Ising model on the layered tetragonal lattice, with J₁, J₂, J₄, W₁, W₂ and h

The infinite layered tetragonal lattice consists of the integer points (x, y, z), with metric R² = 2x² + 2y² + 3z². Each site has a spin σ = ±1, and H = Σ J σᵢσⱼ + Σ W σᵢσⱼσₖ − Σ h σᵢ, counting each pair once, with couplings labelled by symmetry class. W₁ acts on every image of the right triangle (0,0,0), (1,0,0), (0,1,0) (4 per site). W₂ acts on every image of the right triangle (0,0,0), (1,0,0), (0,0,1) (8 per site).

class | R² | example | pairs per site
1 | 2 | (0,0,0) to (1,0,0) | 2
2 | 3 | (0,0,0) to (0,0,1) | 1
4 | 5 | (0,0,0) to (1,0,1) | 4

Bound the ground-state energy per site, E₀, for (J₁, J₂, J₄, W₁, W₂, h) = (6, 3, −5, 3, 2, 66), (3, −2, −1, 1, 1, 7) and (3, 2, 1, 1, −1, 15).

With spatial averages M = ⟨σ⟩, C = ⟨σᵢσⱼ⟩ and T = ⟨σᵢσⱼσₖ⟩, the energy per site is E = 2J₁C₁ + J₂C₂ + 4J₄C₄ + 4W₁T₁ + 8W₂T₂ − hM. An inequality that holds in every state of a small cluster can be averaged over all the cluster's symmetry images. That makes it a linear constraint on these moments in any configuration, periodic or not. Below, a, b, c, … are the values on a cluster's sites, in order, and brackets give the classes of their pairs. Each step adds a constraint that the last optimum violates, and minimizes E again. The steps were picked from a wider search, with the final certificate known.

For (6, 3, −5, 3, 2, 66), E = −66M + 12C₁ + 3C₂ − 20C₄ + 12T₁ + 16T₂. Term by term, E ≥ −129 at the moments (M, C₁, C₂, C₄, T₁, T₂) = (1, −1, −1, 1, −1, −1).
On the pair a (0,0,0), b (1,0,0) [in class 1], L₁ = ⟨(1−a)(1−b)⟩ = 1 − 2M + C₁ ≥ 0. It was −2 at the last optimum; now linear programming gives E ≥ −105 at (1, 1, −1, 1, −1, −1).
On (0,0,0), (0,0,1) [in class 2], L₂ = ⟨(1−a)(1−b)⟩ = 1 − 2M + C₂ ≥ 0. It was −2; now E ≥ −99 at (1, 1, 1, 1, −1, −1).
On the right triangle a (0,0,0), b (1,0,0), c (0,0,1) [ab in class 1; ac in 2; bc in 4; abc in T₂], L₃ = ⟨(1−a)(1−b)(1+c)⟩ = 1 − M + C₁ − C₂ − C₄ + T₂ ≥ 0. It was −2; now E ≥ −67 at (1, 1, 1, 1, −1, 1).
On (0,0,0), (1,0,0), (0,1,0), add these lines, whose means follow the arrows:
  −(b + c) → −2M
  −(ab + ac) → −2C₁
  2abc → 2T₁
Over 2³ states the least sum is −2, so L₄ = 1 − M − C₁ + T₁ ≥ 0. It was −2; now E ≥ −161/3 at (1/3, −1/3, −1/3, 1, −1, 1/3).
On the tetrahedron a (0,0,0), b (1,0,0), c (0,1,0), d (0,0,1), add:
  −(bd + cd) → −2C₄
  2abc → 2T₁
  −(abd + acd) → −2T₂
Over 2⁴ states the least sum is −2, so L₅ = 1 − C₄ + T₁ − T₂ ≥ 0. It was −4/3; now E ≥ −51 at (1/3, −1/3, −1/3, 1/3, −1, −1/3).
On the square a (0,0,0), b (1,0,0), c (0,1,0), d (1,1,0), add:
  ab + ac + bd + cd → 4C₁
  2(abc + abd + acd + bcd) → 8T₁
Over 2⁴ states the least sum is −4, so L₆ = 1 + C₁ + 2T₁ ≥ 0. It was −4/3; now E ≥ −247/5 at (1/5, 1/5, −3/5, 1, −3/5, −3/5).
On the sites of L₃, L₇ = ⟨(1−a)(1+b)(1−c)⟩ = 1 − M − C₁ + C₂ − C₄ + T₂ ≥ 0. It was −8/5; now E ≥ −49 at (1/2, 0, 0, 1/2, −1/2, 0).
The certificate is E + 49 = (41/2)L₁ + (15/2)L₃ + 7L₄ + 2L₅ + (3/2)L₆ + (21/2)L₇, in which no term is negative. From above, a search of periodic cells suggests σ = −1 only at (0,0,0), with periods (1,0,1), (1,0,−1), (0,2,0) (4-site cell). Per cell 4 of 8, 2 of 4 and 4 of 16 pairs are antiparallel, which matches the optimum, so E₀ = −49.
Relative to the ordering energy (a uniformly random configuration’s energy minus this one’s), 49, the gap went 163%, 114%, 102%, 37%, 9.5%, 4.1%, 0.82%, 0, and dropping one constraint reopens it to 31% (L₃), 29% (L₄), 4.1% (L₅), 4.1% (L₆) or 0.82% (L₇). Dropping just L₁ costs nothing. For general couplings the multipliers are (4J₁ + 2J₂ + 4J₄ − 4W₁ − 16W₂ + 3h)/8 on L₁, (4W₂ − J₂ − 2J₄)/2 on L₃, (4J₄ + 4W₁ + h − 4J₁ − 2J₂)/4 on L₄, −2J₄ − 4W₂ on L₅, (4J₁ + 2J₂ + 4J₄ + 12W₁ + 16W₂ − h)/8 on L₆ and (J₂ − 2J₄ + 4W₂)/2 on L₇. Varying h alone, the proof holds for 38 ≤ h ≤ 78. Below 38 the structure is beaten by σ = −1 only where x + y + z ≡ 0 mod 2 (2-site cell), with moments (0, −1, −1, 1, 0, 0). Above 78 it is beaten by σ = +1 everywhere, with moments (1, 1, 1, 1, 1, 1).

For (3, −2, −1, 1, 1, 7), E = −7M + 6C₁ − 2C₂ − 4C₄ + 4T₁ + 8T₂. With L₁ to L₇, E ≥ −12 at (0, −1, −1, 0, 0, −1).
On (0,0,0), (1,0,0), (0,0,1) [ab in 1; ac in 2; bc in 4], ⟨(a+b+c)²⟩ = 3 + 2C₁ + 2C₂ + 2C₄ ≥ 1, as the sum is odd, so L₈ = 1 + C₁ + C₂ + C₄ ≥ 0. It was −1; now E ≥ −35/3 at (1/3, −1/3, −1/3, −1/3, −1/3, −1).
On the rectangle a (0,0,0), b (1,0,0), c (0,0,1), d (1,0,1), add:
  a + b + c + d → 4M
  2(ab + cd) → 4C₁
  2(ac + bd) → 4C₂
  2(ad + bc) → 4C₄
  3(abc + abd + acd + bcd) → 12T₂
Over 2⁴ states the least sum is −4, so L₉ = 1 + M + C₁ + C₂ + C₄ + 3T₂ ≥ 0. It was −8/3; now E ≥ −19/2 at (1/2, 0, 0, 0, −1/2, −1/2).
The certificate is E + 19/2 = (9/8)L₁ + 4L₃ + (3/4)L₄ + (13/8)L₆ + L₇ + L₉. Take σ = −1 only at (0,0,0), with periods (1,1,1), (1,−1,1), (−1,1,1) (4-site cell). Per cell 4 of 8, 2 of 4 and 8 of 16 pairs are antiparallel, which matches the optimum, so E₀ = −19/2.
Relative to the ordering energy, 19/2, the gap went 26%, 23%, 0, and dropping one constraint reopens it to 107% (L₃), 16% (L₄), 23% (L₆), 7.4% (L₇) or 23% (L₉). Dropping just L₁ costs nothing. The simpler choice of σ = −1 only where x + y + z ≡ 0 mod 2 (2-site cell) has moments (0, −1, −1, 1, 0, 0), so the certificate's nonzero term is L₄ = 2, and it lies (3/4)·2 = 3/2 above the lower bound.

For (3, 2, 1, 1, −1, 15), E = −15M + 6C₁ + 2C₂ + 4C₄ + 4T₁ − 8T₂. With L₁ to L₉, E ≥ −43/2 at (1/2, 0, 0, −1, −1/2, 1).
On (0,0,0), (1,0,1) [in class 4], L₁₀ = ⟨(1−a)(1−b)⟩ = 1 − 2M + C₄ ≥ 0. It was −1; now E ≥ −55/3 at (1/3, −1/3, −1/3, −1/3, −1/3, 1).
On the sites of L₃, L₁₁ = ⟨(1−a)(1−b)(1−c)⟩ = 1 − 3M + C₁ + C₂ + C₄ − T₂ ≥ 0. It was −2; now E ≥ −63/5 at (1/5, 1/5, 1, −3/5, −3/5, 1).
On the sites of L₃, L₁₂ = ⟨(1−a)(1+b)(1+c)⟩ = 1 + M − C₁ − C₂ + C₄ − T₂ ≥ 0. It was −8/5; now E ≥ −12 at (0, −1, 1, 0, 0, 1).
On the sites of L₃, L₁₃ = ⟨(1+a)(1+b)(1−c)⟩ = 1 + M + C₁ − C₂ − C₄ − T₂ ≥ 0. It was −2; now E ≥ −23/2 at (1/2, 0, 1, 0, −1/2, 1/2).
The certificate is E + 23/2 = (7/4)L₅ + (9/8)L₆ + (85/16)L₁₁ + (11/16)L₁₂ + (1/4)L₁₃ + (19/8)(1 − C₂). Take σ = −1 only at (0,0,0), with periods (0,0,1), (2,0,0), (0,2,0) (4-site cell). Per cell 4 of 8, 0 of 4 and 8 of 16 pairs are antiparallel, which matches the optimum, so E₀ = −23/2.
Relative to the ordering energy, 23/2, the gap went 87%, 59%, 9.6%, 4.3%, 0, and dropping one constraint reopens it to 13% (L₆), 59% (L₁₁), 9.6% (L₁₂) or 4.3% (L₁₃). Dropping just L₅ costs nothing. As M = 1/2 − (1/4)L₅ + (1/8)L₆ − (3/16)L₁₁ + (3/16)L₁₂ + (1/4)L₁₃ − (5/8)(1 − C₂), any configuration within ε of E₀ has 1/2 − (5/19)ε ≤ M ≤ 1/2 + ε.

The searches whose results were kept took 2 s.